Handy–Bessis bounds for a linear rotor in the potential −cos θ + 6 cos⁶θ, with M = 0

A linear rigid rotor at an angle θ to a field has H = J² + V, with V = −cos θ + 6 cos⁶θ, in units of its rotational constant. Its angular momentum about the field is M = 0, and J is not truncated. Bound the lowest level of this sector, E₀.

Bounds, including derived ones, are rounded outwards (lower ones down, upper ones up). Widths and widening factors come from the printed numbers.

Let z = cos θ, with a prime for d/dz. The lowest state has no node, so μₜ = ∫zᵗψ dz are the moments of a positive measure. For a test function h, (H − E)h = R with
  R = (z² − 1)h″ + 2zh′ + (6z⁶ − z − E)h.
At E = E₀, ∫Rψ dz = 0. Taking h = zᵗ gives
  6μₜ₊₆ − μₜ₊₁ + [t(t + 1) − E]μₜ − t(t − 1)μₜ₋₂ = 0
With μ₀ = 1, in terms of E, μ₁, μ₂, μ₃ and μ₄,
  μ₆ = (E + μ₁)/6
  μ₇ = (−2μ₁ + Eμ₁ + μ₂)/6
  μ₈ = (2 − 6μ₂ + Eμ₂ + μ₃)/6
  μ₉ = (6μ₁ − 12μ₃ + Eμ₃ + μ₄)/6

Their Hankel matrix must be positive, also when weighted by 1 − z². For instance,
  μ₄μ₆ − μ₅² = (Eμ₄ + μ₁μ₄ − 6μ₅²)/6 ≥ 0
  μ₆μ₈ − μ₇² = (2E + 2μ₁ − 6Eμ₂ + E²μ₂ + Eμ₃ − 4μ₁² + 4Eμ₁² − E²μ₁² − 2μ₁μ₂ − Eμ₁μ₂ + μ₁μ₃ − μ₂²)/36 ≥ 0
Where that fails, some h has R > 0, which the integral above forbids at E₀. At E = 0,
  h = −z² + 4z + 9
  h′ = −2z + 4
  h″ = −2
  R = −6z⁸ + 24z⁷ + 54z⁶ + z³ − 10z² − z + 2
R is positive for −1 < z < 1, with minimum 0.11 at z ≈ 0.479. As h > 0 too, the local energy E + R/h exceeds E, and E₀ > 0 (Barta).
At E = 0.51,
  h = −z⁶ − 30z⁵ − 100z⁴ − 36z³ − 130z² + 150z + 494
  h′ = −6z⁵ − 150z⁴ − 400z³ − 108z² − 260z + 150
  h″ = −30z⁴ − 600z³ − 1200z² − 216z − 260
  R = −6z¹² − 180z¹¹ − 600z¹⁰ − 216z⁹ − 780z⁸ + 901z⁷ + 2952.51z⁶ − 784.7z⁵ − 1883z⁴ + 316.36z³ + 336.3z² − 54.5z + 8.06
R is positive for −1 < z < 1, with minimum 2.1 at z ≈ 0.636. Also h > 0, so E₀ > 0.51.
At E = 1.4,
  h = z² − 1.6
  h′ = 2z
  h″ = 2
  R = 6z⁸ − 9.6z⁶ − z³ + 4.6z² + 1.6z + 0.24
R is positive for −1 < z < 1, with minimum 0.11 at z ≈ −0.166. Here h < 0, so the local energy E + R/h is below E, and E₀ < 1.4.
At E = 0.6,
  h = z⁶ + 10z⁵ + 40z⁴ + 18z³ + 54z² − 60z − 193
  h′ = 6z⁵ + 50z⁴ + 160z³ + 54z² + 108z − 60
  h″ = 30z⁴ + 200z³ + 480z² + 108z + 108
  R = 6z¹² + 60z¹¹ + 240z¹⁰ + 108z⁹ + 324z⁸ − 361z⁷ − 1126.6z⁶ + 254z⁵ + 728z⁴ − 48.8z³ − 128.4z² + z + 7.8
R is positive for −1 < z < 1, with minimum 0.37 at z ≈ 0.352. Here h < 0, so the local energy E + R/h is below E, and E₀ < 0.6.
The table has the best bounds found as more moments are used, each with an exactly checked h. Diagonalization guides the search for E. The interval's width is relative to the first excitation energy in this sector, E₁ − E₀ ≈ 3.18.

moments up to | matrix size | E₀ | width | seconds
z⁶ | 4 | [−0.5, 7.1] | 2.4 | 0.03
z⁸ | 5 | [0.04, 1.2] | 0.36 | 0.03
z¹⁰ | 6 | [0.45, 0.64] | 0.060 | 0.04
z¹² | 7 | [0.524, 0.584] | 0.019 | 0.04
z¹⁴ | 8 | [0.552, 0.5620] | 0.0031 | 0.05
z¹⁶ | 9 | [0.55725, 0.55776] | 1.6×10⁻⁴ | 0.06
z²⁰ | 11 | [0.5574782, 0.5574881] | 3.1×10⁻⁶ | 0.1
z²⁴ | 13 | [0.55748316, 0.55748323] | 2.2×10⁻⁸ | 0.1

With moments up to z¹⁰: leaving out the matrix weighted by 1 − z² widens the interval to [0.05, 0.64], by a factor of 3.1.

Perturbation theory about the free rotor multiplies its lowest state by 1 + h₁ + h₂ + …, with
  h₁ = (7z − 6z² − 3z⁴ − 2z⁶)/14
  h₂ = (−1891890z + 1349402z² − 1051050z³ + 609636z⁴ − 504504z⁵ + 442460z⁶ − 330330z⁷ + 344715z⁸ + 107604z¹⁰ + 32340z¹²)/5885880
Its partial sums, of the terms as rounded, compare with the best bounds on E₀ as follows.

order | energy term | sum | (sum − nearer bound)/(E₁ − E₀)
0 and 1 | 6/7 ≈ 0.85714 | 0.85714 | 0.094
2 | ≈ −0.45852 | 0.39862 | −0.050
3 | ≈ 0.24264 | 0.64126 | 0.026
4 | ≈ −0.11622 | 0.52504 | −0.010
5 | ≈ 0.03049 | 0.55553 | −6.1×10⁻⁴
6 | ≈ 0.02119 | 0.57672 | 0.0060

Let E* be the lowest level for M = 1. With test functions (1 − z²)^(1/2) h,
  R = (z² − 1)h″ + 4zh′ + (6z⁶ − z + 2 − E)h
  6μₜ₊₆ − μₜ₊₁ + [(t + 1)(t + 2) − E]μₜ − t(t − 1)μₜ₋₂ = 0
  μ₆ = (−2 + E + μ₁)/6
  μ₇ = (−6μ₁ + Eμ₁ + μ₂)/6
  μ₈ = (2 − 12μ₂ + Eμ₂ + μ₃)/6
At E = 2.14,
  h = −z⁴ − 0.2z³ − 0.5z² + 1.5z + 6.6
  h′ = −4z³ − 0.6z² − z + 1.5
  h″ = −12z² − 1.2z − 1
  R = −6z¹⁰ − 1.2z⁹ − 3z⁸ + 9z⁷ + 39.6z⁶ + z⁵ − 27.66z⁴ − 3.072z³ + 5.57z² + 0.39z + 0.076
R is positive for −1 < z < 1, with minimum 0.069 at z ≈ −0.0344. Also h > 0, so E* > 2.14.
At E = 2.3,
  h = z⁴ + 0.3z³ + 0.6z² − 1.05z − 5.1
  h′ = 4z³ + 0.9z² + 1.2z − 1.05
  h″ = 12z² + 1.8z + 1.2
  R = 6z¹⁰ + 1.8z⁹ + 3.6z⁸ − 6.3z⁷ − 30.6z⁶ − z⁵ + 27.4z⁴ + 4.71z³ − 5.13z² − 0.585z + 0.33
R is positive for −1 < z < 1, with minimum 0.016 at z ≈ 0.297. Here h < 0, so the local energy E + R/h is below E, and E* < 2.3.
Moments up to z²⁴ put E* in [2.21337530, 2.21337532], and E* − E₀ in [1.65589207, 1.65589216].